Band bottom of a hexagonal array of quantum dots with space group P3̄m1

A particle in the infinite continuum has H = −∇²/(4π²) + V. The cell is spanned by two unit vectors 120° apart and a perpendicular one of length 1. With centres in fractional coordinates, V = −0.3 in balls of radius 0.31 centred at (1/3, 2/3, 0.2) and (2/3, 1/3, 0.8); and V = 0 elsewhere. Bound its least energy E₀.

Bounds are rounded outwards (lower ones down, upper ones up), and each term in a sum's upper bound is rounded up. Percentage widths come from the printed numbers.

The balls fill f = 2×(4π/3)×0.31³/(√3/2) ≈ 0.288186 of the cell. So ⟨V⟩ ≈ −0.086456, its variance is σ² ≈ 0.01846, and −0.3 ≤ E₀ ≤ −0.08645. Wave vectors are listed in the reciprocal basis, so exp(2πi G·r) is periodic for integers G = (h, j, l), and |G|² = (4/3)[h² + hj + j² + 0.75l²]. The ground state is periodic, and every wave but the constant has kinetic energy t = |G|² ≥ 1. Temple's bound is ⟨V⟩ − σ²/(1 − 0.3 − ⟨V⟩) ≥ −0.1100. Capping all those t at 1 lowers H to 1 + V minus the projector on the constant. So E is a lower bound if 1 + V − E is positive, with harmonic mean at least 1. At E = −0.10712 that mean is 1/(0.288186/0.80712 + 0.711814/1.10712) ≈ 1.000003.

The Fourier coefficients are V(G) = V f F S, where F = 3(sin x − x cos x)/x³ at x = 2π|G| × radius, and S is the mean of exp(−2πi G·r) over the centres. Let w sum |V(G)|² over a set of equivalent G, so that by Parseval the w total σ². Off the constant, H ≥ t − 0.3, so by the Schur complement any E below 0.7 with Σ w/(t − 0.3 − E) ≤ ⟨V⟩ − E is a lower bound. Try E = −0.09535, with F and w calculated from unrounded values:

G | count | t | x | F | S | w | w/(t − 0.20465) ≤
(0, 0, 1) | 2 | 1 | 1.95 | 0.669 | 0.309 | 0.000638 | 0.000803
(1, 0, 0) | 6 | 4/3 | 2.25 | 0.577 | −0.5 | 0.003739 | 0.003313
(1, 0, 1) | 6 | 7/3 | 2.98 | 0.353 | −0.978 | 0.005349 | 0.002513
(0, 1, 1) | 6 | 7/3 | 2.98 | 0.353 | 0.669 | 0.002503 | 0.001176
(1, 1, 0) | 6 | 4 | 3.90 | 0.109 | 1 | 0.000536 | 0.000142
(0, 0, 2) | 2 | 4 | 3.90 | 0.109 | −0.809 | 0.000117 | 0.000031
(1, 1, 1) | 12 | 5 | 4.36 | 0.021 | 0.309 | 3.87×10⁻⁶ | 0.000001
(2, 0, 0) | 6 | 16/3 | 4.50 | −0.0007 | −0.5 | 5.44×10⁻⁹ | 0.000001
(1, 0, 2) | 6 | 16/3 | 4.50 | −0.0007 | −0.105 | 2.38×10⁻¹⁰ | 0.000001
(0, 1, 2) | 6 | 16/3 | 4.50 | −0.0007 | 0.914 | 1.82×10⁻⁸ | 0.000001

The remaining 0.005574, or 30% of σ², has t ≥ 19/3 and adds at most 0.000910. The total, 0.008892, is under ⟨V⟩ − E ≥ 0.008894, so E₀ ≥ −0.09535, which beats −0.10712.

In real space, cut out a ball of radius 0.351 around each dot, with a free (Neumann) wall, which can only lower the energy. These don't overlap, and H ≥ 0 between them. At E = −0.20856 the radial solution sin(qr)/r has q ≈ 1.89998, no node, and u′/u ≈ −0.3819 at r = 0.31. The outer solution, with decay rate 2.8694 and no slope at the wall, has the lower value −0.3822 there. Joined, they make a positive u with Hu ≥ Eu, so E₀ ≥ −0.20856, which is no better than −0.09535.

Now keep all waves below t = Λ, and write [g] for a function's matrix in them. Schur's bound subtracts ([V²] − [V]²)/(Λ − 0.3 − E) from [V]. Capping the kinetic energy at Λ replaces [V] by [1/(Λ + V − E)]⁻¹ − Λ + E, since a positive g is at least [1/g]⁻¹. Either way, E is a lower bound if t plus that matrix has no eigenvalue below E.

waves | Λ | Ritz (upper) | Schur | capped | width/(⟨V⟩ − E₀) | time
1 | 1 | −0.086 | −0.110 | −0.108 | 288% | 4 ms
21 | 4 | −0.0935 | −0.0954 | −0.0953 | 24% | 6 ms
59 | 19/3 | −0.09377 | −0.09473 | −0.09471 | 12% | 10 ms
145 | 12 | −0.09400 | −0.09433 | −0.09432 | 4.2% | 36 ms
405 | 25 | −0.09406 | −0.09418 | −0.09418 | 1.6% | 0.3 s
1057 | 44 | −0.094088 | −0.094134 | −0.094133 | 0.59% | 3.7 s

So −0.094133 ≤ E₀ ≤ −0.094088. The table's percentages take ⟨V⟩ − E₀ as 0.007632. From 145 waves on, the width falls about as Λ^−1.5. The Ritz state has kinetic energy 0.0080, and 34% of its weight in the balls, which fill 29%.

Second-order perturbation theory has Σw/t ≈ 0.000638 + 0.002804 + 0.002292 + 0.001073 + 0.000134 + 0.000029 + 0.000001 + 1×10⁻⁹ + 4×10⁻¹¹ + 3×10⁻⁹, plus at most 0.000881. Its energy, in [−0.09431, −0.09342], isn't placed on either side of E₀ by these bounds.

At other strengths:

V scaled by | ⟨V⟩ | capped, one wave | E₀ from 405 waves
−1 | 0.08646 | 0.07030 | [0.079479, 0.079579]
0.25 | −0.02161 | −0.02281 | [−0.022080, −0.022072]
1 | −0.08646 | −0.10712 | [−0.09418, −0.09406]
4 | −0.34582 | −0.69651 | [−0.4825, −0.4804]